Delsarte–Yudin and Cohn–Woo three-point bounds for 18 particles on the sphere S² with the Yukawa repulsion exp(−1.5r)/r

N = 18 classical particles lie on the unit sphere in ℝ³, and r is the chord between two. The energy E sums exp(−1.5r)/r over all 153 pairs, and E₀ is its minimum.

Bounds are rounded outwards (lower ones down, upper ones up). The percentages that pairs and triples leave or close come from the printed bounds.

Write exp(−1.5r)/r as f(t), with t = x·y = 1 − r²/2. The zonal polynomials of S² are P₁ = t, P₂ = (3t² − 1)/2, P₃ = (5t³ − 3t)/2, P₄ = (35t⁴ − 30t² + 3)/8, P₅ = (63t⁵ − 70t³ + 15t)/8, P₆ = (231t⁶ − 315t⁴ + 105t² − 5)/16, … By the addition theorem, each structure factor S_k = 1 + (1/9) Σ_pairs P_k(t) is a sum of squares. For h = Σ c_k P_k,
E = 162 c₀ − 9 h(1) + Σ_pairs (f − h) + 9 Σ_(k≥1) c_k S_k,
so E₀ ≥ 162 c₀ − 9 h(1) if h ≤ f and c₁, c₂, … ≥ 0.

Where should h touch f? The uniform moments are ⟨t^j⟩ = 0, 1/3, 0, 1/5, 0, 1/7, 0, … If S₁ to S_m vanished, a particle's 17 partners would have Σ t^j = 18⟨t^j⟩ − 1 = −1, 5, −1, 13/5, −1, 11/7, −1, … up to j = m. Rule m, the Gauss or Radau quadrature for these sums, puts w partners at each root t of a polynomial. As f's derivatives are nonnegative, its Hermite interpolant there is an h ≤ f. Each has c_k ≥ 0, and proves E₀ ≥ 9 Σ w f. The last column is the rule's own 1 + Σ w P_(m+1)(t), which no real configuration can make negative. All entries are calculated from the unrounded t and w.
m | polynomial | t (w) | f(t) | lower bound | S_(m+1)
1 | 17t + 1 | −1/17 (17) | 0.07746 | 11.85 | −7.4
2 | (t + 1)(4t − 1) | −1 (4.2), 1/4 (12.8) | 0.02489, 0.1300 | 15.92 | −7.5
3 | 7t² + t − 2 | −0.611 (8.3), 0.468 (8.7) | 0.03774, 0.2063 | 18.96 | −4.5
4 | (t + 1)(5t² − t − 1) | −1 (1.8), −0.358 (8.39), 0.558 (6.81) | 0.02489, 0.05120, 0.2598 | 20.199 | −3.8
5 | 15t³ + 5t² − 7t − 1 | −0.809 (4.26), −0.135 (7.15), 0.610 (5.59) | 0.03033, 0.06925, 0.3013 | 20.779 | −1.3
6 | (t + 1)(35t³ + 5t² − 15t − 1) | −1 (0.75), −0.698 (4.46), −0.066 (6.48), 0.621 (5.3) | 0.02489, 0.03420, 0.07665, 0.3113 | 20.871 | 2.1
At m = 7, 35t⁴ + 70t³ − 30t − 3 has a root outside (−1, 1). Rule 6 has S₈ = 6.0, S₉ = −1.8, S₁₀ = −0.20, S₁₁ = 0.53, S₁₂ = 0.90. Imposing S_k ≥ 0 up to k = 22 gives 20.8947.

For an explicit h of degree 5, round the nodes to −0.8, −0.8, −0.1, −0.1, 0.6, 0.6 (doubled where h is tangent). Calculated unrounded and shown to 5 decimals, f's divided differences are
order 0: 0.03061, 0.03061, 0.07287, 0.07287, 0.29227, 0.29227
order 1: 0.0327, 0.06037, 0.10682, 0.31343, 0.8555
order 2: 0.03954, 0.06634, 0.29517, 0.77438
order 3: 0.0383, 0.16345, 0.68458
order 4: 0.08939, 0.37224
order 5: 0.20203
h = 0.03061 + 0.0327(t + 0.8) + 0.03954(t + 0.8)² + 0.0383(t + 0.8)²(t + 0.1) + 0.08939(t + 0.8)²(t + 0.1)² + 0.20203(t + 0.8)²(t + 0.1)²(t − 0.6)
= 0.08432 + 0.1233t + 0.10286t² + 0.17698t³ + 0.33183t⁴ + 0.20203t⁵
= 0.18497 + 0.31608 P₁ + 0.25819 P₂ + 0.16058 P₃ + 0.07585 P₄ + 0.02566 P₅.
Here f − h = (t + 0.8)²(t + 0.1)²(t − 0.6)² f⁽⁶⁾(ξ)/720 ≥ 0, h(1) = 1.02133 and E₀ ≥ 20.77.

Could real particles follow rule 6? Call its shells A, B, C, D. The polynomials ℓ_a = Σ ℓ_ak P_k that are 1 on shell a and 0 on the others are −0.0417 − 0.375 P₁ − 0.2083 P₂ − 0.875 P₃, 0.4262 + 0.0151 P₁ + 1.1775 P₂ + 1.5886 P₃, 0.184 − 0.5997 P₁ − 1.7695 P₂ − 0.9858 P₃, 0.4315 + 0.9596 P₁ + 0.8003 P₂ + 0.2722 P₃. Sums of their products would be uniform averages, so a pair in shell c, at t, would carry 18 Σ ℓ_ak ℓ_bk P_k(t)/n_k − ℓ_a(1)δ_bc − ℓ_b(1)δ_ac triangles with the other sides a and b, where n_k = 1, 3, 5, 7 counts harmonics. The table uses the unrounded t and ℓ, and takes each triangle on one of its sides.
ab on c | Gram determinant | count
AA on A | −4 | 0.375
AB on A | −2.884 | −0.802
AC on A | −1.136 | 0.793
AD on A | −0.144 | −0.616
BB on A | −1.95 | 1.771
BC on A | −0.584 | −2.008
BD on A | −0.006 | 5.504
CC on A | −0.017 | 7.225
CD on A | −0.308 | 0.473
DD on A | −1.543 | −0.058
BB on B | −1.143 | −0.717
BC on B | −0.043 | 2.096
BD on B | 0.245 | 1.788
CC on B | 0.498 | 2.199
CD on B | 0.18 | 2.526
DD on B | −0.798 | 0.064
CC on C | 0.986 | 1.492
CD on C | 0.611 | 1.641
DD on C | 0.173 | 1.868
DD on D | 0.322 | 1.974
The count is negative for AB on A, AD on A, BC on A, DD on A and BB on B. The count is positive, although a negative determinant forbids the triangle, for AA on A, AC on A, BB on A, BD on A, CC on A, CD on A, BC on B and DD on B.

For three distinct particles x, y, z let u = x·y, v = x·z, p = y·z − uv and q = (1 − u²)(1 − v²). The zonal polynomials of the azimuths about x become Q₀ = 1, Q₁ = p, Q₂ = 2p² − q, Q₃ = 4p³ − 3pq, Q₄ = 8p⁴ − 8p²q + q², Q₅ = 16p⁵ − 20p³q + 5pq², … Averaged over triples, M_k[i, j] = 16⟨u^i v^j Q_k⟩ + ⟨u^(i+j) (1 − u²)^k⟩ is positive semidefinite, by the same addition theorem, and the Gram determinant requires q ≥ p². A semidefinite program adds this up to total degree D, and interval arithmetic verifies its bound.
D | moments | nearest shells t (w) with w > 0.06, uncertified | lower bound | seconds
12 | 101 | …, −0.3 (0.5), −0.2 (3), 0.04 (3.6), 0.56 (0.3), 0.63 (4.9) | 20.8981 | 0.9
14 | 146 | …, −0.24 (2.9), 0.002 (3.9), 0.3 (0.3), 0.6 (3.4), 0.66 (1.7) | 20.9228 | 2.3
16 | 203 | …, −0.21 (3.4), 0.04 (3.3), 0.48 (0.7), 0.63 (4.3), 0.7 (0.4) | 20.9391 | 16

The best of 1000 numerical descents has, numerically, the point group D4d, 3 kinds of site (8 + 8 + 2) and the Delaunay coordinations 4 (×2), 5 (×8), 6 (×8), with t from −1 to 0.675. Its verified energy gives 20.9391 ≤ E₀ ≤ 20.9735. Pairs alone leave 0.38% of the upper bound. Triples close 4.3% of that at D = 12, 35.7% at D = 14 and 56.3% at D = 16, leaving 0.16%.

At D = 14 the gain over pairs (uncertified) falls to 93% without q ≥ p², 95% without M₀, under 1% without M₁, 30% without M₂, 29% without M₃, 89% without M₄ and 89% without M₅. These tests don't cover the other constraints. At D = 16, S₁ to S₁₀ are 0, 0.0012, 0, 0.0025, 0.00022, 0.044, 3.1, 3.1, 0.42, 0 in the relaxed optimum (where 0 means under 10⁻⁴) and 0, 0.00011, 0, 0.010, 0.0035, 0.061, 3.5, 2.2, 0.57, 0.63 in the trial. On the trial, the certificate's slack comes from penalized triangles (67%), the S_k (12%), M₁ (8%) and smaller terms (13%). No pair's slack can exceed the gap, so interval bounds on it show that a ground state has every r ≥ 0.46.